Uncertainty principles compared for a quadratic-plus-quartic potential in three dimensions

(a) A particle in three dimensions has H = −∇² + V with V = 2r⁴ + r²/4 (ħ²/2m = 1). E₀ is its lowest energy with angular momentum ℓ = 3. Find which inequalities for the kinetic energy T bound E₀, and how well.
(b) As in (a), with V = 4r⁴ + r²/4.
(c) As in (a), with V = 9r⁴ + r²/4.

Bounds are rounded outwards (lower ones down, upper ones up). Gaps and percentages come from the rounded numbers as printed.

(a) Writing ψ = r³Yf(r), with Y a spherical harmonic, makes f a radial function in 9 dimensions, with ∇²f = f″ + 8f′/r and weight r⁸.

The radial field r^q has divergence (q + 8)r^(q − 1), so Cauchy–Schwarz gives 4T⟨r^(2q)⟩ ≥ (q + 8)²⟨r^(q − 1)⟩². The power means ⟨r^k⟩^(1/k) grow with k.

Hardy, q = −1. T ≥ (49/4)⟨1/r²⟩, so H ≥ U = 2r⁴ + r²/4 + 49/(4r²), and
  r²(U − 13) = 2r⁶ + r⁴/4 − 13r² + 49/4 = 2r²(r² − 3/2)² + (25/4)(r² − 7/5)² ≥ 0
gives E₀ ≥ 13.

Coulomb, q = 0. With s = 1/⟨1/r⟩, T ≥ 16/s², while ⟨r⁴⟩ ≥ s⁴ and ⟨r²⟩ ≥ s². So ⟨H⟩ ≥ F = 2s⁴ + s²/4 + 16/s², and
  s²(F − 31/2) = 2s⁶ + s⁴/4 − 31s²/2 + 16 = 2s²(s² − 3/2)² + (25/4)(s² − 8/5)² ≥ 0
gives E₀ ≥ 31/2 = 15.5.

Heisenberg, q = 1. With s = √⟨r²⟩, T ≥ 81/(4s²), while ⟨r⁴⟩ ≥ s⁴ and ⟨r²⟩ = s². So ⟨H⟩ ≥ F = 2s⁴ + s²/4 + 81/(4s²), and
  s²(F − 18) = 2s⁶ + s⁴/4 − 18s² + 81/4 = 2s²(s² − 3/2)² + (25/4)(s² − 9/5)² ≥ 0
gives E₀ ≥ 18.

Upper bound. The mean energy of any trial state is at least E₀. The state f = e^(−ar²/2) has ⟨rⁿ⁺²⟩/⟨rⁿ⟩ = (n + 9)/(2a), and kinetic energy 9a/2. So ⟨H⟩ = 9a/2 + 99/(2a²) + 9/(8a), which has a minimum near a = 2.83, and a = 11/4 gives E₀ ≤ 99/8 + 72/11 + 9/22 = 1701/88 < 19.330.

A more flexible state does better. Take f = (1 + 7r²/6)φ with φ = e^(−7r²/4), so that f′/φ = −49r³/12 − 7r/6. Averaging over the normalized φ², ⟨rⁿ⁺²⟩/⟨rⁿ⟩ = (n + 9)/7, so ⟨r²⟩ = 9/7, ⟨r⁴⟩ = 99/49, ⟨r⁶⟩ = 1287/343 and ⟨r⁸⟩ = 19305/2401. Then
  norm = ⟨49r⁴/36 + 7r²/3 + 1⟩ = 11/4 + 3 + 1 = 27/4
  kinetic = ⟨2401r⁶/144 + 343r⁴/36 + 49r²/36⟩ = 1001/16 + 77/4 + 7/4 = 1337/16
  potential = ⟨49r⁸/18 + 721r⁶/144 + 31r⁴/12 + r²/4⟩ = 2145/98 + 14729/784 + 1023/196 + 9/28 = 36233/784
and E₀ ≤ (1337/16 + 36233/784)/(27/4) = 50873/2646 < 19.227.

So 18.000 ≤ E₀ ≤ 19.227, a gap of 6.4% of the height above the bottom of the well. Numerically (uncertified) E₀ ≈ 19.2068. On the same scale the lower bounds 13.000, 15.500 and 18.000 miss it by 32%, 19% and 6.3%, and the upper bounds 19.330 and 19.227 by 0.64% and 0.11%.

(b) Hardy, q = −1. T ≥ (49/4)⟨1/r²⟩, so H ≥ U = 4r⁴ + r²/4 + 49/(4r²), and
  r²(U − 81/5) = 4r⁶ + r⁴/4 − 81r²/5 + 49/4 = (r² − 9/8)²(4r² + 29/4) + 2(r² − 99/80)² + 73/6400 ≥ 0
gives E₀ ≥ 81/5 = 16.2.

Coulomb, q = 0. With s = 1/⟨1/r⟩, T ≥ 16/s², while ⟨r⁴⟩ ≥ s⁴ and ⟨r²⟩ ≥ s². So ⟨H⟩ ≥ F = 4s⁴ + s²/4 + 16/s², and
  s²(F − 58/3) = 4s⁶ + s⁴/4 − 58s²/3 + 16 = (s² − 5/4)²(4s² + 256/25) + s⁴/100 + s²/60 ≥ 0
gives E₀ ≥ 58/3 > 19.333.

Heisenberg, q = 1. With s = √⟨r²⟩, T ≥ 81/(4s²), while ⟨r⁴⟩ ≥ s⁴ and ⟨r²⟩ = s². So ⟨H⟩ ≥ F = 4s⁴ + s²/4 + 81/(4s²), and
  s²(F − 45/2) = 4s⁶ + s⁴/4 − 45s²/2 + 81/4 = 4s²(s² − 3/2)² + (49/4)(s² − 9/7)² ≥ 0
gives E₀ ≥ 45/2 = 22.5.

Upper bound. The state f = e^(−ar²/2) has ⟨rⁿ⁺²⟩/⟨rⁿ⟩ = (n + 9)/(2a), and kinetic energy 9a/2. So ⟨H⟩ = 9a/2 + 99/a² + 9/(8a), which has a minimum near a = 3.55, and a = 7/2 gives E₀ ≤ 63/4 + 396/49 + 9/28 = 2367/98 < 24.154.

A more flexible state does better. Take f = (1 + 3r²/2)φ with φ = e^(−9r²/4), so that f′/φ = −27r³/4 − 3r/2. Averaging over the normalized φ², ⟨rⁿ⁺²⟩/⟨rⁿ⟩ = (n + 9)/9, so ⟨r²⟩ = 1, ⟨r⁴⟩ = 11/9, ⟨r⁶⟩ = 143/81 and ⟨r⁸⟩ = 715/243. Then
  norm = ⟨9r⁴/4 + 3r² + 1⟩ = 11/4 + 3 + 1 = 27/4
  kinetic = ⟨729r⁶/16 + 81r⁴/4 + 9r²/4⟩ = 1287/16 + 99/4 + 9/4 = 1719/16
  potential = ⟨9r⁸ + 201r⁶/16 + 19r⁴/4 + r²/4⟩ = 715/27 + 9581/432 + 209/36 + 1/4 = 7879/144
and E₀ ≤ (1719/16 + 7879/144)/(27/4) = 11675/486 < 24.023.

So 22.500 ≤ E₀ ≤ 24.023, a gap of 6.3% of the height above the bottom of the well. Numerically (uncertified) E₀ ≈ 24.0112. On the same scale the lower bounds 16.200, 19.333 and 22.500 miss it by 33%, 19% and 6.3%, and the upper bounds 24.154 and 24.023 by 0.59% and 0.049%.

(c) Hardy, q = −1. T ≥ (49/4)⟨1/r²⟩, so H ≥ U = 9r⁴ + r²/4 + 49/(4r²), and
  r²(U − 1351/64) = 9r⁶ + r⁴/4 − 1351r²/64 + 49/4 = (r² − 7/8)²(9r² + 16) ≥ 0
gives E₀ ≥ 1351/64 > 21.109.

Coulomb, q = 0. With s = 1/⟨1/r⟩, T ≥ 16/s², while ⟨r⁴⟩ ≥ s⁴ and ⟨r²⟩ ≥ s². So ⟨H⟩ ≥ F = 9s⁴ + s²/4 + 16/s², and
  s²(F − 151/6) = 9s⁶ + s⁴/4 − 151s²/6 + 16 = (s² − 1)²(9s² + 23/12) + (49/3)(s² − 13/14)² ≥ 0
gives E₀ ≥ 151/6 > 25.166.

Heisenberg, q = 1. With s = √⟨r²⟩, T ≥ 81/(4s²), while ⟨r⁴⟩ ≥ s⁴ and ⟨r²⟩ = s². So ⟨H⟩ ≥ F = 9s⁴ + s²/4 + 81/(4s²), and
  s²(F − 147/5) = 9s⁶ + s⁴/4 − 147s²/5 + 81/4 = (s² − 1)²(9s² + 369/40) + (361/40)(s² − 21/19)² ≥ 0
gives E₀ ≥ 147/5 = 29.4.

Upper bound. The state f = e^(−ar²/2) has ⟨rⁿ⁺²⟩/⟨rⁿ⟩ = (n + 9)/(2a), and kinetic energy 9a/2. So ⟨H⟩ = 9a/2 + 891/(4a²) + 9/(8a), which has a minimum near a = 4.64, and a = 9/2 gives E₀ ≤ 81/4 + 11 + 1/4 = 63/2 = 31.5.

A more flexible state does better. Take f = (1 + 2r²)φ with φ = e^(−3r²), so that f′/φ = −12r³ − 2r. Averaging over the normalized φ², ⟨rⁿ⁺²⟩/⟨rⁿ⟩ = (n + 9)/12, so ⟨r²⟩ = 3/4, ⟨r⁴⟩ = 11/16, ⟨r⁶⟩ = 143/192 and ⟨r⁸⟩ = 715/768. Then
  norm = ⟨4r⁴ + 4r² + 1⟩ = 11/4 + 3 + 1 = 27/4
  kinetic = ⟨144r⁶ + 48r⁴ + 4r²⟩ = 429/4 + 33 + 3 = 573/4
  potential = ⟨36r⁸ + 37r⁶ + 10r⁴ + r²/4⟩ = 2145/64 + 5291/192 + 55/8 + 3/16 = 6541/96
and E₀ ≤ (573/4 + 6541/96)/(27/4) = 20293/648 < 31.317.

So 29.400 ≤ E₀ ≤ 31.317, a gap of 6.1% of the height above the bottom of the well. Numerically (uncertified) E₀ ≈ 31.2878. On the same scale the lower bounds 21.109, 25.166 and 29.400 miss it by 33%, 20% and 6.0%, and the upper bounds 31.500 and 31.317 by 0.68% and 0.093%.